# A lower bound from sets of anticommuting Pauli strings: one Cl–Cl σ bond and one lone pair of Cl₂ at 2.02 Å

Cl₂, with its nuclei 2.02 Å apart along z. We keep 4 electrons in 3 atom-centred combinations of RHF/cc-pVDZ orbitals, and freeze the other 30. They are 1 = p(Cl1), 2 = sp(Cl1→Cl2), 3 = sp(Cl2→Cl1). Only the Coulomb integrals (pp|qq) and the larger exchange integrals (pq|pq) are kept, and the mean field of the others is included in h.

H = Σ h_pq E_pq + ½ Σ (pq|rs) (E_pq E_rs − δ_qr E_ps), where E_pq = a†_p↑ a_q↑ + a†_p↓ a_q↓. It is defined by these rounded integrals, in units of 10 millihartree, with h_pq = h_qp and (pq|rs) = (qp|rs) = (rs|pq). Any others are zero.
h11 = −180, h22 = −197, h33 = −158, h23 = −24
(11|11) = 54, (11|22) = 50, (11|33) = 28, (22|22) = 61, (22|33) = 36, (33|33) = 61
(12|12) = 4

Proved bounds are rounded outwards, and the gaps between them come from the printed numbers. Means, estimates and other approximate numbers below are rounded one at a time, so a list of them can miss its exact total in the last digit, and one that shows as zero may just be small. The bounds and gains that are used to compare choices come from unrounded coefficients, so a proof with rounded ones can differ from them. Choices that are combined are tuned again together, so their gains do not simply add.

The aim is to bound the lowest energy E with two up and two down electrons from below, mainly by using which terms of H anticommute.

## Pauli strings

Give each spin orbital a qubit, and write a string as its 3 up qubits, a dot and its 3 down qubits. The Jordan–Wigner mapping turns an occupation into (1 − Z)/2, and a hop a†_p a_q + a†_q a_p into (XZ…ZX + YZ…ZY)/2, running from p to q. With fixed numbers of up and down electrons, exchanging X and Y in a half that has an even number of each, as all of ours do, leaves a string's mean unchanged, and so does exchanging the two halves, in a ground state that is even or odd under reversing all spins. So we may add up the coefficients of such equivalent strings, and later use whichever of them is convenient. Then E is the mean, in that ground state, of
−379 + 77 ZII·III + 82.5 IZI·III + 63.5 IIZ·III + 23 ZZI·III + 14 ZIZ·III + 13.5 ZII·ZII + 25 ZII·IZI + 14 ZII·IIZ + 18 IZZ·III + 15.25 IZI·IZI + 18 IZI·IIZ + 15.25 IIZ·IIZ − 48 IXX·III + 4 XXI·XXI

Each string P has P² = 1, so 1 ± P = (1 ± P)²/2 is a square. Bounding every string by itself gives E ≥ −379 − 431 = −810.

## A trial state

H is small enough to diagonalize numerically, so we use the ground state and its energy to choose a short trial state, allowing up to nine configurations and 36 determinants in all. For an upper bound, mix these configurations, where |2↑↓⟩ means a†_1↑ a†_1↓ a†_2↑ a†_3↓ acting on the vacuum, and so on:
φ1 = |2↑↓⟩ − |2↓↑⟩
φ2 = |202⟩
φ3 = |220⟩
The determinant |2↑↓⟩ has the energy −2·180 − 197 − 158 + 54 + 2·50 + 2·28 + 36 − 4 = −473. By the Slater–Condon rules, the lower triangle of ⟨φi|H + 473|φj⟩ is
φ1: 0
φ2: −48, 24
φ3: −48, 0, 26
Take ψ = 10 φ1 + 8 φ2 + 8 φ3. Then ⟨ψ|H + 473|ψ⟩ = −12160 and ⟨ψ|ψ⟩ = 328, so E ≤ −473 − 12160/328 ≤ −510.07.

## Using the numbers of electrons

A term c P wastes |c| + c ⟨P⟩, which we work out, like the later slacks and sums of squares, from unrounded means. In ψ, the strings with only Z waste about 294.8, and the others waste 5.2. But the numbers of electrons are fixed, so
M↑ = 1 + ZII·III + IZI·III + IIZ·III
is zero. So we can add ½ (M B + B M) for any B, which is the product M B without the pairs of strings that anticommute. Each string in B adds its coefficient to all its products with a single Z, so it can reduce several of them at once. We can also subtract a product (1 ± P)(1 ± P′) of commuting strings, which is a square, and wastes little if one factor nearly vanishes in ψ. We let B have a constant, each single Z and each hop with a nonzero (pq|rr), and allow every product in which P and P′ are single Z, or are ZZ that share a Z. We expect good multiples to cancel the strings whose signs are wrong for ψ, and to leave large ones with the right sign, as the next step will need those. To find the multiples, we don't use ψ, but look ahead, and tune them for a high bound together with sets of anticommuting strings of any size, with a small penalty on the products. We keep those multiples throughout, though others may suit single strings or pairs better. With multiples that were tuned numerically, together with anticommuting sets, adding
M↑ (−51.5 − 9 ZII·III − 14 IZI·III − 4 IIZ·III − 10.5 III·ZII − 14.5 III·IZI − 8 III·IIZ)
and subtracting
3(1 + ZII·III)(1 + III·ZII) + 0.75(1 + IZI·III)(1 + III·IZI)
leaves the constant −461.25 and these strings.

| string | coefficient | mean in ψ |
| --- | --- | --- |
| IZI·III | 1 | 0.00 |
| ZIZ·III | 1 | 0.00 |
| ZII·IIZ | −4.5 | 0.00 |
| IZI·IIZ | −4.5 | 0.22 |
| IIZ·IIZ | 7.25 | −0.22 |
| IXX·III | −48 | 0.98 |
| XXI·XXI | 4 | 0.00 |

The products waste about 0.6. Now the strings with only Z waste about 15.7 and the others 5.2, and bounding each by itself gives E ≥ −461.25 − 70.25 = −531.5.

## Pairs of anticommuting strings

Two strings anticommute when the number of places at which they have different letters, neither of them I, is odd. If all the strings in A = Σ c P anticommute with each other, their cross terms cancel and A² = Σ c². So for any r ≥ √(Σ c²), r + A ≥ (r + A)²/2r ≥ 0, and the whole set costs r in place of Σ |c|. We take r to be that root, rounded up. A small term x that joins a large term z then adds only about x²/2z. So we expect a string whose mean is small to do best with a partner that is large and already has the right sign. A large string can be divided among several sets, and it is best divided in proportion to the sizes of its partners.

Searching numerically through the ten inequivalent pairs for the best bound, and then dropping any that add little, gives these.

| set | r | slack in ψ |
| --- | --- | --- |
| IZI·III − 2.2 IXX·III | 2.42 | 0.27 |
| ZIZ·III − 2.2 IXX·III | 2.42 | 0.27 |
| −4.5 IZI·IIZ − 9.7 IXX·III | 10.7 | 0.25 |
| 7.25 IIZ·IIZ − 15.6 IXX·III | 17.21 | 0.40 |
| −4.5 ZII·IIZ − 9.7 III·IXX | 10.7 | 1.24 |
| −8.6 IXX·III + 4 YYI·XXI | 9.49 | 1.10 |

Hence E ≥ −461.25 − 2.42 − 2.42 − 10.7 − 17.21 − 10.7 − 9.49 = −514.19.

## Larger sets

The same square shows that the means of anticommuting strings obey the uncertainty relation Σ ⟨P⟩² ≤ 1. The bound above, with its best shares, would be reached if each string had the mean −c/r of its set, or ±1 outside any set. A larger set can help only if those means break the relation. Repeat the numerical search, with sets of any size. Its result includes four larger sets. The table has the three with the largest r, and for comparison one random set, cut to its three largest strings. The last column is what each would add alone to the pairs' bound (computed, not proved).

| source | strings | means that reach the bound | their sum of squares | the same sum in ψ | gain |
| --- | --- | --- | --- | --- | --- |
| the search | ZII·IIZ, III·IXX, XXI·YYI | 0.42, 0.91, −0.42 | 1.18 | 0.95 | 1.0 |
| the search | IZI·IIZ, IXX·III, YYI·XXI | 0.42, 0.91, −0.42 | 1.18 | 1.00 | 1.0 |
| the search | IZI·III, IXX·III, YYI·XXI | −0.42, 0.91, −0.42 | 1.18 | 0.95 | 0.4 |
| random | ZIZ·III, IXX·III, YYI·XXI | −0.42, 0.91, −0.42 | 1.18 | 0.95 | 0.4 |

In full, that search gives these sets.

| set | r | slack in ψ |
| --- | --- | --- |
| 7.25 IIZ·IIZ − 18.4 IXX·III | 19.78 | 0.24 |
| −4.5 ZII·IIZ − 12.1 III·IXX + 1.6 XXI·YYI | 13.01 | 1.21 |
| IZI·III − 2.7 IXX·III + 0.4 YYI·XXI | 2.91 | 0.28 |
| ZIZ·III − 2.7 IXX·III + 0.4 YYI·XXI | 2.91 | 0.28 |
| −4.5 IZI·IIZ − 12.1 IXX·III + 1.6 YYI·XXI | 13.01 | 0.22 |

Hence E ≥ −461.25 − 19.78 − 13.01 − 2.91 − 2.91 − 13.01 = −512.87.

## Result

So −512.87 ≤ E ≤ −510.07 is proved for this Hamiltonian. The window is 2.80 wide (about 28 millihartree). Diagonalizing in floating point gives E ≈ −510.15, which isn't part of the proof.

# The same method for one Cl–Cl σ bond and one lone pair of Cl₂ at 2.35 Å

Cl₂, with its nuclei 2.35 Å apart along z. We keep 4 electrons in 3 atom-centred combinations of RHF/cc-pVDZ orbitals, and freeze the other 30. They are 1 = px(Cl1), 2 = p(Cl1→Cl2), 3 = p(Cl2→Cl1). Only the Coulomb integrals (pp|qq) and the larger exchange integrals (pq|pq) are kept, and the mean field of the others is included in h.

H = Σ h_pq E_pq + ½ Σ (pq|rs) (E_pq E_rs − δ_qr E_ps), where E_pq = a†_p↑ a_q↑ + a†_p↓ a_q↓. It is defined by these rounded integrals, in units of 10 millihartree, with h_pq = h_qp and (pq|rs) = (qp|rs) = (rs|pq). Any others are zero.
h11 = −175, h22 = −184, h33 = −138, h23 = −13
(11|11) = 54, (11|22) = 48, (11|33) = 24, (22|22) = 56, (22|33) = 29, (33|33) = 56
(12|12) = 3

The aim is to bound the lowest energy E with two up and two down electrons from below, mainly by using which terms of H anticommute.

## Pauli strings

Give each spin orbital a qubit, and write a string as its 3 up qubits, a dot and its 3 down qubits. With fixed numbers of up and down electrons, exchanging X and Y in a half that has an even number of each, as all of ours do, leaves a string's mean unchanged, and so does exchanging the two halves, in a ground state that is even or odd under reversing all spins. So we may add up the coefficients of such equivalent strings, and later use whichever of them is convenient. Then E is the mean, in that ground state, of
−356 + 77.5 ZII·III + 80.5 IZI·III + 57 IIZ·III + 22.5 ZZI·III + 12 ZIZ·III + 13.5 ZII·ZII + 24 ZII·IZI + 12 ZII·IIZ + 14.5 IZZ·III + 14 IZI·IZI + 14.5 IZI·IIZ + 14 IIZ·IIZ − 26 IXX·III + 3 XXI·XXI

Bounding every string by itself gives E ≥ −356 − 385 = −741.

## A trial state

H is small enough to diagonalize numerically, so we use the ground state and its energy to choose a short trial state, allowing up to nine configurations and 36 determinants in all. For an upper bound, mix these configurations, where |2↑↓⟩ means a†_1↑ a†_1↓ a†_2↑ a†_3↓ acting on the vacuum, and so on:
φ1 = |2↑↓⟩ − |2↓↑⟩
φ2 = |220⟩
φ3 = |202⟩
The determinant |2↑↓⟩ has the energy −2·175 − 184 − 138 + 54 + 2·48 + 2·24 + 29 − 3 = −448. By the Slater–Condon rules, the lower triangle of ⟨φi|H + 448|φj⟩ is
φ1: 0
φ2: −26, 26
φ3: −26, 0, 28
Take ψ = 10 φ1 + 6 φ2 + 6 φ3. Then ⟨ψ|H + 448|ψ⟩ = −4296 and ⟨ψ|ψ⟩ = 272, so E ≤ −448 − 4296/272 ≤ −463.79.

## Using the numbers of electrons

A term c P wastes |c| + c ⟨P⟩, which we work out, like the later slacks and sums of squares, from unrounded means. In ψ, the strings with only Z waste about 271.1, and the others waste 6.1. But the numbers of electrons are fixed, so
M↑ = 1 + ZII·III + IZI·III + IIZ·III
is zero. So we can add ½ (M B + B M) for any B, which is the product M B without the pairs of strings that anticommute. With multiples that were tuned numerically, together with anticommuting sets, adding
M↑ (−52.25 − 10 ZII·III − 12.5 IZI·III − 2 IIZ·III − 11.75 III·ZII − 12.25 III·IZI − 2.75 III·IIZ)
and subtracting
1.75(1 + ZII·III)(1 + III·ZII) + 1.75(1 + IZI·III)(1 + III·IZI)
leaves the constant −436.25 and these strings.

| string | coefficient | mean in ψ |
| --- | --- | --- |
| ZII·IIZ | −2.5 | 0.00 |
| IZI·IIZ | −0.5 | 0.47 |
| IIZ·IIZ | 11.25 | −0.47 |
| IXX·III | −26 | 0.88 |
| XXI·XXI | 3 | 0.00 |

The products waste about 0.9. Now the strings with only Z waste about 8.7 and the others 6.1, and bounding each by itself gives E ≥ −436.25 − 43.25 = −479.5.

## Pairs of anticommuting strings

Searching numerically through the six inequivalent pairs for the best bound, and then dropping any that add little, gives these.

| set | r | slack in ψ |
| --- | --- | --- |
| −0.5 IZI·IIZ − 0.8 IXX·III | 0.95 | 0.01 |
| 11.25 IIZ·IIZ − 16.9 IXX·III | 20.31 | 0.10 |
| −2.5 ZII·IIZ − 3.8 III·IXX | 4.55 | 1.20 |
| −4.5 III·IXX + 3 XXI·YYI | 5.41 | 1.44 |

Hence E ≥ −436.25 − 0.95 − 20.31 − 4.55 − 5.41 = −467.47.

## Larger sets

Repeat the numerical search, with sets of any size. Its result includes two larger sets. The table has those. The last column is what each would add alone to the pairs' bound (computed, not proved).

| source | strings | means that reach the bound | their sum of squares | the same sum in ψ | gain |
| --- | --- | --- | --- | --- | --- |
| the search | ZII·IIZ, III·IXX, XXI·YYI | 0.55, 0.83, −0.55 | 1.31 | 0.78 | 0.9 |
| the search | IZI·IIZ, IXX·III, YYI·XXI | 0.55, 0.83, −0.55 | 1.31 | 1.00 | 0.3 |

In full, that search gives these sets.

| set | r | slack in ψ |
| --- | --- | --- |
| 11.25 IIZ·IIZ − 18.9 IXX·III | 22 | 0.03 |
| −2.5 ZII·IIZ − 5.9 III·IXX + 2.5 XXI·YYI | 6.88 | 1.67 |
| −0.5 IZI·IIZ − 1.2 IXX·III + 0.5 YYI·XXI | 1.4 | 0.11 |

Hence E ≥ −436.25 − 22 − 6.88 − 1.4 = −466.53.

## Result

So −466.53 ≤ E ≤ −463.79 is proved for this Hamiltonian. The window is 2.74 wide (about 27 millihartree). Diagonalizing in floating point gives E ≈ −463.83, which isn't part of the proof.

# The same method for one Cl–Cl σ bond and one lone pair of Cl₂ at 3.35 Å

Cl₂, with its nuclei 3.35 Å apart along z. We keep 4 electrons in 3 atom-centred combinations of RHF/cc-pVDZ orbitals, and freeze the other 30. They are 1 = px(Cl1), 2 = p(Cl1→Cl2), 3 = p(Cl2→Cl1).

H = Σ h_pq E_pq + ½ Σ (pq|rs) (E_pq E_rs − δ_qr E_ps), where E_pq = a†_p↑ a_q↑ + a†_p↓ a_q↓. It is defined by these rounded integrals, in units of 10 millihartree, with h_pq = h_qp and (pq|rs) = (qp|rs) = (rs|pq). Any others are zero.
h11 = −166, h22 = −166, h33 = −108, h23 = −3
(11|11) = 54, (11|22) = 47, (11|33) = 16, (22|22) = 52, (22|33) = 18, (33|33) = 52
(12|12) = 3

The aim is to bound the lowest energy E with two up and two down electrons from below, mainly by using which terms of H anticommute.

## Pauli strings

Give each spin orbital a qubit, and write a string as its 3 up qubits, a dot and its 3 down qubits. With fixed numbers of up and down electrons, exchanging X and Y in a half that has an even number of each, as all of ours do, leaves a string's mean unchanged, and so does exchanging the two halves, in a ground state that is even or odd under reversing all spins. So we may add up the coefficients of such equivalent strings, and later use whichever of them is convenient. Then E is the mean, in that ground state, of
−321 + 77.5 ZII·III + 76.5 IZI·III + 48 IIZ·III + 22 ZZI·III + 8 ZIZ·III + 13.5 ZII·ZII + 23.5 ZII·IZI + 8 ZII·IIZ + 9 IZZ·III + 13 IZI·IZI + 9 IZI·IIZ + 13 IIZ·IIZ − 6 IXX·III + 3 XXI·XXI

Bounding every string by itself gives E ≥ −321 − 330 = −651.

## A trial state

H is small enough to diagonalize numerically, so we use the ground state and its energy to choose a short trial state, allowing up to nine configurations and 36 determinants in all. For an upper bound, mix these configurations, where |2↑↓⟩ means a†_1↑ a†_1↓ a†_2↑ a†_3↓ acting on the vacuum, and so on:
φ1 = |2↑↓⟩ − |2↓↑⟩
φ2 = |202⟩
φ3 = |220⟩
The determinant |2↑↓⟩ has the energy −2·166 − 166 − 108 + 54 + 2·47 + 2·16 + 18 − 3 = −411. By the Slater–Condon rules, the lower triangle of ⟨φi|H + 411|φj⟩ is
φ1: 0
φ2: −6, 33
φ3: −6, 0, 35
Take ψ = 10 φ1 + 2 φ2 + 2 φ3. Then ⟨ψ|H + 411|ψ⟩ = −208 and ⟨ψ|ψ⟩ = 208, so E ≤ −411 − 208/208 ≤ −412.00.

## Using the numbers of electrons

A term c P wastes |c| + c ⟨P⟩, which we work out, like the later slacks and sums of squares, from unrounded means. In ψ, the strings with only Z waste about 232.3, and the others waste 6.7. But the numbers of electrons are fixed, so
M↑ = 1 + ZII·III + IZI·III + IIZ·III
is zero. So we can add ½ (M B + B M) for any B, which is the product M B without the pairs of strings that anticommute. With multiples that were tuned numerically, together with anticommuting sets, adding
M↑ (−51.75 − 10 ZII·III − 11 IZI·III + 2 IIZ·III − 11.25 III·ZII − 12.25 III·IZI + 1.5 III·IIZ)
and subtracting
2.25(1 + ZII·III)(1 + III·ZII) + 0.75(1 + IZI·III)(1 + III·IZI) + 0.75(1 + ZZI·III)(1 − ZII·IIZ)
leaves the constant −395.5 and these strings.

| string | coefficient | mean in ψ |
| --- | --- | --- |
| IIZ·III | −0.25 | 0.00 |
| ZZI·III | 0.25 | 0.00 |
| ZII·IIZ | −1 | 0.00 |
| IZI·IIZ | −1 | 0.92 |
| IIZ·IIZ | 14.5 | −0.92 |
| IXX·III | −6 | 0.38 |
| XXI·XXI | 3 | 0.00 |

The products waste about 0.1. Now the strings with only Z waste about 2.7 and the others 6.7, and bounding each by itself gives E ≥ −395.5 − 26 = −421.5.

## Pairs of anticommuting strings

Searching numerically through the eight inequivalent pairs for the best bound, and then dropping any that add little, gives these.

| set | r | slack in ψ |
| --- | --- | --- |
| 14.5 IIZ·IIZ − 6 IXX·III | 15.7 | 0.01 |
| −ZII·IIZ + 1.5 XXI·YYI | 1.81 | 1.81 |
| −IZI·IIZ + 1.5 YYI·XXI | 1.81 | 0.89 |

That leaves, outside any set,
−0.25 IIZ·III + 0.25 ZZI·III
whose sizes add up to 0.5, with a slack of about 0.50 in ψ.
Hence E ≥ −395.5 − 15.7 − 1.81 − 1.81 − 0.5 = −415.32.

Repeating the numerical search, with sets of any size, and rounding the shares gives a bound of about −415.08 (computed, not proved). That closes no more than about a tenth of the gap to the upper bound, so we keep the pairs.

## Result

So −415.32 ≤ E ≤ −412.00 is proved for this Hamiltonian. The window is 3.32 wide (about 33 millihartree). Diagonalizing in floating point gives E ≈ −412.03, which isn't part of the proof.

# The same method for 6 electrons in 5 orbitals of the molecule CC1=C(O)N1C with its N–C6 bond stretched to 3.35 Å

The molecule C₄H₇NO (SMILES CC1=C(O)N1C, with its heavy atoms numbered from the left), with its N–C6 bond stretched from 1.46 to 3.35 Å. Bond lengths in Å: C2–C3 1.29; C3–N 1.46; C2–N 1.52. We keep 6 electrons in 5 atom-centred combinations of RHF/6-31G orbitals, and freeze the other 40. They are 1 = sp(N), 2 = p(C2), 3 = p(C3), 4 = p(N), 5 = sp(C6→N). Only the Coulomb integrals (pp|qq) and the larger exchange integrals (pq|pq) are kept, and the mean field of the others is included in h. Off-diagonal elements of h that are smaller than 20 millihartree are dropped.

H = Σ h_pq E_pq + ½ Σ (pq|rs) (E_pq E_rs − δ_qr E_ps), where E_pq = a†_p↑ a_q↑ + a†_p↓ a_q↓. It is defined by these rounded integrals, in units of 5 millihartree, with h_pq = h_qp and (pq|rs) = (qp|rs) = (rs|pq). Any others are zero.
h11 = −561, h22 = −338, h33 = −338, h44 = −495, h55 = −266, h15 = −4, h23 = −36, h24 = −18, h34 = −22, h45 = −8
(11|11) = 151, (11|22) = 55, (11|33) = 56, (11|44) = 129, (11|55) = 38, (22|22) = 125, (22|33) = 68, (22|44) = 60, (22|55) = 28, (33|33) = 128, (33|44) = 62, (33|55) = 28, (44|44) = 135, (44|55) = 40, (55|55) = 116
(14|14) = 22

The aim is to bound the lowest energy E with three up and three down electrons from below, mainly by using which terms of H anticommute.

## Pauli strings

Give each spin orbital a qubit, and write a string as its 5 up qubits, a dot and its 5 down qubits. With fixed numbers of up and down electrons, exchanging X and Y in a half that has an even number of each, as all of ours do, leaves a string's mean unchanged, and so does exchanging the two halves, in a ground state that is even or odd under reversing all spins. So we may add up the coefficients of such equivalent strings, and later use whichever of them is convenient. Then E is the mean, in that ground state, of
−1281.25 + 218.5 ZIIII·IIIII + 64.5 IZIII·IIIII + 60 IIZII·IIIII + 147.5 IIIZI·IIIII + 74 IIIIZ·IIIII + 27.5 ZZIII·IIIII + 28 ZIZII·IIIII + 53.5 ZIIZI·IIIII + 19 ZIIIZ·IIIII + 37.75 ZIIII·ZIIII + 27.5 ZIIII·IZIII + 28 ZIIII·IIZII + 64.5 ZIIII·IIIZI + 19 ZIIII·IIIIZ + 34 IZZII·IIIII + 30 IZIZI·IIIII + 14 IZIIZ·IIIII + 31.25 IZIII·IZIII + 34 IZIII·IIZII + 30 IZIII·IIIZI + 14 IZIII·IIIIZ + 31 IIZZI·IIIII + 14 IIZIZ·IIIII + 32 IIZII·IIZII + 31 IIZII·IIIZI + 14 IIZII·IIIIZ + 20 IIIZZ·IIIII + 33.75 IIIZI·IIIZI + 20 IIIZI·IIIIZ + 29 IIIIZ·IIIIZ − 8 XZZZX·IIIII − 72 IXXII·IIIII − 36 IXZXI·IIIII − 44 IIXXI·IIIII − 16 IIIXX·IIIII + 22 XZZXI·XZZXI

Bounding every string by itself gives E ≥ −1281.25 − 1479.25 = −2760.5.

## A trial state

H is small enough to diagonalize numerically, so we use the ground state and its energy to choose a short trial state, allowing up to nine configurations and 36 determinants in all. For an upper bound, mix these configurations, where |220↑↓⟩ means a†_1↑ a†_1↓ a†_2↑ a†_2↓ a†_4↑ a†_5↓ acting on the vacuum, and so on:
φ1 = |2↑↓↑↓⟩ − |2↑↓↓↑⟩ − |2↓↑↑↓⟩ + |2↓↑↓↑⟩
φ2 = |220↑↓⟩ − |220↓↑⟩
φ3 = |202↑↓⟩ − |202↓↑⟩
φ4 = |2↑02↓⟩ − |2↓02↑⟩
φ5 = |20↑2↓⟩ − |20↓2↑⟩
φ6 = |2↑↓02⟩ − |2↓↑02⟩
φ7 = |2↑↓20⟩ − |2↓↑20⟩
φ8 = |22002⟩
φ9 = |20202⟩
The determinant |2↑↓↑↓⟩ has the energy −2·561 − 338 − 338 − 495 − 266 + 151 + 2·55 + 2·56 + 2·129 + 2·38 + 68 + 60 + 28 + 62 + 28 + 40 − 22 = −1588. By the Slater–Condon rules, the lower triangle of ⟨φi|H + 1588|φj⟩ is
φ1: 0
φ2: −144, 106
φ3: −144, 0, 128
φ4: 44, 36, 0, 88
φ5: 36, 0, 44, −72, 100
φ6: −32, 0, 0, 0, 0, 158
φ7: −32, 0, 0, 0, 0, 0, 184
φ8: 0, −16, 0, 0, 0, −72, 0, 134
φ9: 0, 0, −16, 0, 0, −72, 0, 0, 141
Take ψ = 20 φ1 + 14 φ2 + 13 φ3 − 10 φ4 − 9 φ5 + 4 φ6 + 2 φ7 + 2 φ8 + 2 φ9. Then ⟨ψ|H + 1588|ψ⟩ = −167456 and ⟨ψ|ψ⟩ = 2740, so E ≤ −1588 − 167456/2740 ≤ −1649.11.

## Using the numbers of electrons

A term c P wastes |c| + c ⟨P⟩, which we work out, like the later slacks and sums of squares, from unrounded means. In ψ, the strings with only Z waste about 997.7, because they can't all take their best signs at once, and the others waste 113.6. But the numbers of electrons are fixed, so
M↑ = 1 + ZIIII·IIIII + IZIII·IIIII + IIZII·IIIII + IIIZI·IIIII + IIIIZ·IIIII
is zero. So we can add ½ (M B + B M) for any B, which is the product M B without the pairs of strings that anticommute. With multiples that were tuned numerically, together with anticommuting sets, adding
M↑ (−38.25 − 17.5 ZIIII·IIIII − 10 IZIII·IIIII − 10.5 IIZII·IIIII − 19.25 IIIZI·IIIII − 0.75 IIIIZ·IIIII − 11.25 IIIII·ZIIII − 16.5 IIIII·IZIII − 17.5 IIIII·IIZII − 13.5 IIIII·IIIZI − 7.75 IIIII·IIIIZ)
and subtracting
16.75(1 + ZIIII·IIIII)(1 + IIIZI·IIIII) + 0.75(1 + ZIIII·IIIII)(1 + IIIIZ·IIIII) + 26.5(1 + ZIIII·IIIII)(1 + IIIII·ZIIII) + 0.25(1 + ZIIII·IIIII)(1 − IIIII·IZIII) + 0.75(1 + ZIIII·IIIII)(1 − IIIII·IIZII) + 39.75(1 + ZIIII·IIIII)(1 + IIIII·IIIZI) + (1 − IIZII·IIIII)(1 − IIIII·IIZII) + 9.75(1 + IIIZI·IIIII)(1 + IIIII·IIIZI) + 13.25(1 + IIIIZ·IIIII)(1 + IIIII·IIIIZ) + 0.75(1 + IZZII·IIIII)(1 + IZIZI·IIIII) + 2.5(1 + IZZII·IIIII)(1 + IZIIZ·IIIII) + 10.25(1 + IZZII·IIIII)(1 − IZIII·IIIIZ)
leaves the constant −1499.75 and these strings.

| string | coefficient | mean in ψ |
| --- | --- | --- |
| ZIIII·IIIII | 40.25 | −1.00 |
| IIZII·IIIII | −3.5 | 0.09 |
| IIIZI·IIIII | 0.5 | −0.12 |
| IZIIZ·IIIII | 0.75 | −0.07 |
| IZIII·IZIII | 14.75 | −0.34 |
| IIZZI·IIIII | 0.5 | −0.07 |
| IIZIZ·IIIII | 0.25 | −0.06 |
| IIZII·IIZII | 13.5 | −0.32 |
| IIZII·IIIIZ | −1 | 0.06 |
| IIIZI·IIIZI | 10.5 | −0.70 |
| IIIZI·IIIIZ | −1.25 | 0.83 |
| IIIIZ·IIIIZ | 8 | −0.96 |
| XZZZX·IIIII | −8 | 0.00 |
| IXXII·IIIII | −72 | 0.87 |
| IXZXI·IIIII | −36 | 0.23 |
| IIXXI·IIIII | −44 | 0.23 |
| IIIXX·IIIII | −16 | 0.21 |
| XZZXI·XZZXI | 22 | 0.00 |

The products waste about 1.2. Now the strings with only Z waste about 28.5 and the others 113.6, and bounding each by itself gives E ≥ −1499.75 − 292.75 = −1792.5.

## Pairs of anticommuting strings

Searching numerically through the 48 inequivalent pairs for the best bound, and then dropping any that add little, gives these.

| set | r | slack in ψ |
| --- | --- | --- |
| 10.7 ZIIII·IIIII − 8 XZZZX·IIIII | 13.37 | 2.67 |
| 14.75 IZIII·IZIII − 14.8 IXXII·IIIII | 20.9 | 3.03 |
| 13.5 IIZII·IIZII − 13.5 IXXII·IIIII | 19.1 | 3.16 |
| −28.8 IXXII·IIIII − 28.9 IXZXI·IIIII | 40.81 | 9.13 |
| 10.5 IIIZI·IIIZI − 10.5 IIXXI·IIIII | 14.85 | 5.06 |
| −7.1 IXZXI·IIIII − 7.1 IIXXI·IIIII | 10.05 | 6.75 |
| −3.5 IIZII·IIIII − 3.5 IIYYI·IIIII | 4.95 | 3.82 |
| −14.9 IXXII·IIIII − 14.9 IIYYI·IIIII | 21.08 | 4.73 |
| 8 IIIIZ·IIIIZ − 8 IIIXX·IIIII | 11.32 | 1.88 |
| −8 IIXXI·IIIII − 8 IIIYY·IIIII | 11.32 | 7.75 |
| 29.55 ZIIII·IIIII + 22 XZZXI·XZZXI | 36.85 | 7.30 |

That leaves, outside any set,
0.5 IIIZI·IIIII + 0.75 IZIIZ·IIIII + 0.5 IIZZI·IIIII + 0.25 IIZIZ·IIIII − IIZII·IIIIZ − 1.25 IIIZI·IIIIZ
whose sizes add up to 4.25, with a slack of about 2.98 in ψ.
Hence E ≥ −1499.75 − 13.37 − 20.9 − 19.1 − 40.81 − 14.85 − 10.05 − 4.95 − 21.08 − 11.32 − 11.32 − 36.85 − 4.25 = −1708.6.

## Larger sets

Repeat the numerical search, with sets of any size. Its result includes eight larger sets. The table has the three with the largest r, and for comparison four random sets, cut to their three largest strings. The last column is what each would add alone to the pairs' bound (computed, not proved).

| source | strings | means that reach the bound | their sum of squares | the same sum in ψ | gain |
| --- | --- | --- | --- | --- | --- |
| the search | ZIIII·IIIII, XZZZX·IIIII, XZZXI·XZZXI | −0.80, 0.60, −0.60 | 1.36 | 1.00 | 3.6 |
| the search | IZIII·IZIII, IXXII·IIIII, IXZXI·IIIII | −0.71, 0.71, 0.71 | 1.50 | 0.92 | 8.4 |
| the search | IIZII·IIZII, IXXII·IIIII, IIYYI·IIIII | −0.71, 0.71, 0.71 | 1.50 | 0.90 | 7.0 |
| random | IIZII·IIIII, IXXII·IIIII, IIYYI·IIIII | 0.71, 0.71, 0.71 | 1.50 | 0.81 | 2.2 |
| random | IIZIZ·IIIII, IXXII·IIIII, IIYYI·IIIII | −1.00, 0.71, 0.71 | 2.00 | 0.81 | 0.2 |
| random | IIZII·IIIIZ, IIIII·XZZZX, IIIII·IIIXX | 1.00, 0.60, 0.71 | 1.86 | 0.05 | 0.6 |
| random | IXZXI·IIIII, IIXXI·IIIII, XZZXI·XZZXI | 0.71, 0.71, −0.60 | 1.36 | 0.11 | 2.6 |

In full, that search gives these sets.

| set | r | slack in ψ |
| --- | --- | --- |
| 14.75 IZIII·IZIII − 31.2 IXXII·IIIII − 21.4 IXZXI·IIIII | 40.61 | 3.54 |
| −3.5 IIZII·IIIII − 7.9 IXXII·IIIII − 5.6 IIYYI·IIIII | 10.3 | 1.84 |
| 13.5 IIZII·IIZII − 30.6 IXXII·IIIII − 21.7 IIYYI·IIIII | 39.87 | 4.10 |
| −IIZII·IIIIZ − 2.3 IXXII·IIIII − 1.6 IIYYI·IIIII | 2.98 | 0.56 |
| 8 IIIIZ·IIIIZ − 1.3 XZZZX·IIIII − 3.9 IIIXX·IIIII | 9 | 0.44 |
| 10.5 IIIZI·IIIZI − 11.5 IXZXI·IIIII − 11.9 IIXXI·IIIII − 9.6 IIIYY·IIIII | 21.83 | 6.97 |
| 40.25 ZIIII·IIIII − 6.7 XZZZX·IIIII + 19.5 XZZXI·XZZXI | 45.23 | 4.98 |
| −1.25 IIIZI·IIIIZ − 3.1 IXZXI·IIIII − 3.2 IIXXI·IIIII − 2.5 IIIYY·IIIII + 2.5 XZZXI·XZZXI | 5.83 | 2.79 |

That leaves, outside any set,
0.5 IIIZI·IIIII + 0.75 IZIIZ·IIIII + 0.5 IIZZI·IIIII + 0.25 IIZIZ·IIIII
whose sizes add up to 2, with a slack of about 1.83 in ψ.
Hence E ≥ −1499.75 − 40.61 − 10.3 − 39.87 − 2.98 − 9 − 21.83 − 45.23 − 5.83 − 2 = −1677.4.

## Result

So −1677.40 ≤ E ≤ −1649.11 is proved for this Hamiltonian. The window is 28.29 wide (about 141 millihartree). Diagonalizing in floating point gives E ≈ −1651.08, which isn't part of the proof.